A donor in a flat parabolic wire and a perpendicular magnetic field

The confinement has ω_x = 0.25, and B = 1 lies along z. In effective atomic units and without spin, H = ½(p + A)² + 0.03125x² − 1/r, with A = (0, x). Enclose E, the second level with even parity under (x, y) → (−x, −y), in the 2D continuum.

Bounds, including intermediate ones, are rounded outwards (lower ones down, upper ones up). Gaps and percentages come from the printed numbers.

Expanded, H = H₀ − 1/r with H₀ = ½p² + 0.53125x² + x p_y. Its normal modes have Ω⁴ − 1.0625Ω² = 0, or Ω = 0 and 1.0308. So its spectrum in the sector starts at E₀ ≈ 0.5154.

Giving 0.027p² to the attraction puts its level n = 3/2 at −(2/9)/0.054. Then H₀ − 0.027p² has Ω⁴ − 1.00513Ω² = 0, or Ω = 0 and 1.00256, so it's at least 0.5012. Together, E ≥ −3.6141.

To prove E ≥ ε, show that H − ε has at most one negative eigenvalue. For a share t of the kinetic energy, write H − ε = [t(p² + λ²)/2 − 1/r] + W. The bracket is diagonal in the Sturmians, which are Coulomb functions with the common exponent λ and ⟨1/r⟩ = 1. Its entries are tλn − 1, with n = radial nodes + |m| + ½, so only the first few are negative. If W ≥ 0, then W ≥ WP(PWP)⁻¹PW for any projector P (Aronszajn), and with P on a few Sturmians that leaves a finite matrix. For one function φ, with w = ⟨s, Wφ⟩ on each Sturmian s, the determinant changes sign, so that one negative eigenvalue is lifted, if ⟨φ, Wφ⟩ + Σw²/(tλn − 1) < 0. Sturmians left out of a table have w = 0.

Take t = 0.046, λ = 10 and ε = −1.8. Then H₀ − 0.023p² has Ω⁴ − 1.01363Ω² = 0, or Ω = 0 and 1.00679, so it's at least 0.50339. That is at least ε + tλ²/2 = 0.5, so W ≥ 0. For the single Sturmian φ with n, m = 3/2, 0,
  Wφ = [14.31/r − 48.2 + 0.53125x² + x p_y]φ.
The table has each operator's element between s and φ at λ = 1. By scaling, w is their sum with the weights −48.2/10 = −4.82, 0.53125/10³ = 0.00053125 and 1/10 = 0.1, plus 14.31 for s = φ.
s (n, m) | overlap | x² | x p_y | w | tλn − 1 | w²/(tλn − 1)
1/2, 0 | −1/2 | −9/8 | 0 | 2.409 | −0.77 | −7.537
3/2, 0 | 3/2 | 39/8 | 0 | 7.083 | −0.31 | −161.8
5/2, 0 | −1 | −63/8 | 0 | 4.816 | 0.15 | 154.6
5/2, 2 | 0 | −25√6/16 | −√6/4 | −0.06327 | 0.15 | 0.027
5/2, −2 | 0 | −25√6/16 | √6/4 | 0.05920 | 0.15 | 0.023
7/2, 0 | 0 | 45/8 | 0 | 0.002988 | 0.61 | 1.5e-5
7/2, 2 | 0 | 11√30/16 | √30/8 | 0.07047 | 0.61 | 0.0081
7/2, −2 | 0 | 11√30/16 | −√30/8 | −0.06646 | 0.61 | 0.0072
9/2, 0 | 0 | −3/2 | 0 | −7.969e-4 | 1.07 | 5.9e-7
9/2, 2 | 0 | −3√10/8 | 0 | −6.300e-4 | 1.07 | 3.7e-7
9/2, −2 | 0 | −3√10/8 | 0 | −6.300e-4 | 1.07 | 3.7e-7
The last column and ⟨φ, Wφ⟩ = 7.083 add up to −7.6 < 0. That lifts one of the two negative eigenvalues, so E ≥ −1.8.

Now P takes all Sturmians with n ≤ N. The upper bound is Rayleigh–Ritz's in the same shells, with its own λ, and both are checked in interval arithmetic.
N | functions | λ | t | lower | upper | gap/binding | seconds, given λ
3/2 | 2 | 8 | 0.051 | −1.2 | 1.3 | 5.6 | 0.03
5/2 | 5 | 6 | 0.051 | −0.42 | 0.39 | 1.8 | 0.05
9/2 | 13 | 5 | 0.045 | −0.06 | 0.19 | 0.56 | 0.03
13/2 | 25 | 4 | 0.055 | 0.056 | 0.106 | 0.11 | 0.04
19/2 | 50 | 4 | 0.0542 | 0.0676 | 0.0762 | 0.019 | 0.07
27/2 | 98 | 4 | 0.05397 | 0.06946 | 0.07067 | 0.0027 | 0.2
39/2 | 200 | 4 | 0.0538 | 0.070258 | 0.0703205 | 1.4e-4 | 0.3
55/2 | 392 | 4 | 0.053 | 0.07031627 | 0.07031649 | 4.9e-7 | 0.5
With E₀ ≈ 0.515388203, the binding energy obeys 0.44507171 ≤ E₀ − E ≤ 0.44507194, and relative gaps use its lower end. The earlier lower bounds fall short of the best upper one by 828% (shared kinetic energy) and 420% (one-function projection). For a host like GaAs (mass 0.067, permittivity 12.5) the energy unit is 11.7 meV, so this level lies about 5.21 meV below E₀ at 6.75 T.

Keeping only the lowest angular momenta, at N = 39/2 and the same λ, with t searched afresh:
max abs(m) | its weight in ψ at N = 55/2 (uncertified) | lower | upper
0 | 0.2601 | none found | 0.972
2 | 0.6008 | none found | 0.209
4 | 0.1187 | 0.0646 | 0.101
6 | 0.0174 | 0.0686 | 0.0774
8 | 0.0025 | 0.06972 | 0.0721

The best Ritz function's moments (uncertified) are ⟨1/r⟩ ≈ 0.524, ⟨x²⟩ ≈ 1.72, ⟨y²⟩ ≈ 3.37 and ⟨L_z⟩ ≈ −1.27.

Other levels, bounded the same way:
sector | level | lower | upper | level − E ≥ | ≤
odd m | 1 | −0.16493 | −0.16492 | −0.23525 | −0.23523
even m | 1 | −1.94981 | −1.94980 | −2.02013 | −2.02011

Varying a factor on the confining frequencies:
factor | E₀ | binding at least | at most
0.3 | 0.5014 | 0.4887 | 0.4934
0.7 | 0.5076 | 0.46715 | 0.46716
1 | 0.5154 | 0.44507 | 0.44508
1.4 | 0.5297 | 0.41414 | 0.41415